Handy–Bessis bounds for the potential −2.5x⁴ − 10x² on 0 < x < 2

A particle is held in 0 < x < 2 by hard walls, where ψ = 0. It has H = ½p² + V, with V = −2.5x⁴ − 10x² and ħ = m = 1. Bound the lowest level, E₀.

Bounds, including derived ones, are rounded outwards (lower ones down, upper ones up). Widths and widening factors come from the printed numbers.

The lowest state has no node, so μₜ = ∫xᵗψ dx are the moments of a positive measure. For a test function h, (H − E)h = R with
  R = −0.5h″ + (−2.5x⁴ − 10x² − E)h.
At E = E₀, ∫Rψ dx = −σ₋h(0) − σ₊h(2), where σ₋ = 0.5|ψ′| at x = 0 and σ₊ = 0.5|ψ′| at x = 2. Taking h = xᵗ gives
  −2.5μₜ₊₄ − 10μₜ₊₂ − Eμₜ − 0.5t(t − 1)μₜ₋₂ + σ₋δₜ₀ + σ₊·2ᵗ = 0
With μ₀ = 1, in terms of E, μ₁, μ₂, μ₃, μ₄ and μ₅,
  σ₊ = 0.5Eμ₁ + 5μ₃ + 1.25μ₅
  σ₋ = E − 0.5Eμ₁ + 10μ₂ − 5μ₃ + 2.5μ₄ − 1.25μ₅
  μ₆ = −0.4 + 0.8Eμ₁ − 0.4Eμ₂ + 8μ₃ − 4μ₄ + 2μ₅
  μ₇ = −1.2μ₁ + 1.6Eμ₁ + 16μ₃ − 0.4Eμ₃

Their Hankel matrix must be positive, also when weighted by 2x − x². For instance,
  μ₄μ₆ − μ₅² = −0.4μ₄ + 0.8Eμ₁μ₄ − 0.4Eμ₂μ₄ + 8μ₃μ₄ − 4μ₄² + 2μ₄μ₅ − μ₅² ≥ 0
Where that fails, some h has R > 0 and is not negative at a wall, which the integral above forbids at E₀. At E = −46,
  h = −x⁴ + 15x² − 31.1x + 18.21
  h″ = −12x² + 30
  R = 2.5x⁸ − 27.5x⁶ + 77.75x⁵ − 241.525x⁴ + 311x³ + 513.9x² − 1430.6x + 822.66
R is positive for 0 < x < 2, with minimum 0.19 at x ≈ 1.82. As h > 0 too, the local energy E + R/h exceeds E, and E₀ > −46 (Barta).
At E = −43,
  h = x⁶ − 9x⁵ + 33x⁴ − 63.3x³ + 67.28x² − 37.77x + 8.8201
  h″ = 30x⁴ − 180x³ + 396x² − 379.8x + 134.56
  R = −2.5x¹⁰ + 22.5x⁹ − 92.5x⁸ + 248.25x⁷ − 455.2x⁶ + 340.425x⁵ + 709.14975x⁴ − 2254.2x³ + 2606.839x² − 1434.21x + 311.9843
R is positive for 0 < x < 2, with minimum 0.0034 at x ≈ 1.81. Also h > 0, so E₀ > −43.
At E = −32,
  h = −x⁶ + 7x⁵ − 17.7x⁴ + 17.35x³ + 0.65x² − 11.98x + 5.7603
  h″ = −30x⁴ + 140x³ − 212.4x² + 104.1x + 1.3
  R = 2.5x¹⁰ − 17.5x⁹ + 54.25x⁸ − 113.375x⁷ + 143.375x⁶ + 80.45x⁵ − 572.30075x⁴ + 605x³ + 69.397x² − 435.41x + 183.6796
R is positive for 0 < x < 2, with minimum 0.0018 at x ≈ 1.53. Here h(0) = 5.7603 and h(2) = 0.0003, and h changes sign at x ≈ 1.37 and just inside the wall. Kept only where h < 0, so that hR < 0, the test function is a trial state of energy below E, so E₀ < −32.
At E = −39.8,
  h = −x⁸ + 9x⁷ − 33x⁶ + 61.8x⁵ − 57.22x⁴ + 11.17x³ + 26.004x² − 22.7137x + 5.97144
  h″ = −56x⁶ + 378x⁵ − 990x⁴ + 1236x³ − 686.64x² + 67.02x + 52.008
  R = 2.5x¹² − 22.5x¹¹ + 92.5x¹⁰ − 244.5x⁹ + 433.25x⁸ − 287.725x⁷ − 778.21x⁶ + 2215.72425x⁵ − 2057.3246x⁴ + 53.703x³ + 1318.5648x² − 937.51526x + 211.659312
R is positive for 0 < x < 2, with minimum 6.6×10⁻⁴ at x ≈ 1.66. Here h(0) = 5.97144 and h(2) = 0.00004, and h changes sign at x ≈ 1.21 and just inside the wall, so E₀ < −39.8.
The table has the best bounds found as more moments are used, each with an exactly checked h. Diagonalization guides the search for E. The interval's width is relative to the first excitation energy, E₁ − E₀ ≈ 22.3.

moments up to | matrix size | E₀ | width | seconds
x⁴ | 3 | ≥ −81 | — | 0.04
x⁶ | 4 | ≥ −65 | — | 0.05
x⁸ | 5 | [−44.2, −5] | 1.8 | 0.07
x¹⁰ | 6 | [−42.3, −34] | 0.37 | 0.07
x¹² | 7 | [−40.75, −39.94] | 0.036 | 0.07
x¹⁴ | 8 | [−40.54, −40.06] | 0.022 | 0.08
x¹⁶ | 9 | [−40.289, −40.248] | 0.0018 | 0.1
x²⁰ | 11 | [−40.2736, −40.2716] | 9.0×10⁻⁵ | 0.1
x²⁴ | 13 | [−40.272584, −40.272532] | 2.3×10⁻⁶ | 0.2
x²⁸ | 15 | [−40.2725587, −40.2725578] | 4.0×10⁻⁸ | 0.4

With moments up to x¹²: leaving out the matrix weighted by 2x − x² widens the interval to [−42.6, −39.84], by a factor of 3.4. Leaving out the sign of σ₋ and σ₊ widens the interval to [−40.85, −39.94], by a factor of 1.12.

Let E* be the lowest level for V = −2.5x⁴ − 5x². With test functions h,
  R = −0.5h″ + (−2.5x⁴ − 5x² − E)h
  −2.5μₜ₊₄ − 5μₜ₊₂ − Eμₜ − 0.5t(t − 1)μₜ₋₂ + σ₋δₜ₀ + σ₊·2ᵗ = 0
  σ₊ = 0.5Eμ₁ + 2.5μ₃ + 1.25μ₅
  σ₋ = E − 0.5Eμ₁ + 5μ₂ − 2.5μ₃ + 2.5μ₄ − 1.25μ₅
  μ₆ = −0.4 + 0.8Eμ₁ − 0.4Eμ₂ + 4μ₃ − 2μ₄ + 2μ₅
At E = −30,
  h = −x⁴ + 14x² − 27.83x + 15.664
  h″ = −12x² + 28
  R = 2.5x⁸ − 30x⁶ + 69.575x⁵ − 139.16x⁴ + 139.15x³ + 347.68x² − 834.9x + 455.92
R is positive for 0 < x < 2, with minimum 0.051 at x ≈ 1.81. Also h > 0, so E* > −30.
At E = −18,
  h = −x⁶ + 7x⁵ − 18.4x⁴ + 22x³ − 10.5x² − 0.56x + 1.521
  h″ = −30x⁴ + 140x³ − 220.8x² + 132x − 21
  R = 2.5x¹⁰ − 17.5x⁹ + 51x⁸ − 90x⁷ + 100.25x⁶ + 17.4x⁵ − 267.5025x⁴ + 328.8x³ − 86.205x² − 76.08x + 37.878
R is positive for 0 < x < 2, with minimum 0.033 at x ≈ 1.47. Here h(0) = 1.521 and h(2) = 0.001, and h changes sign at x ≈ 1.28 and just inside the wall, so E* < −18.
Moments up to x²⁸ put E* in [−25.7627191, −25.7627186], and E* − E₀ in [14.5098387, 14.5098401].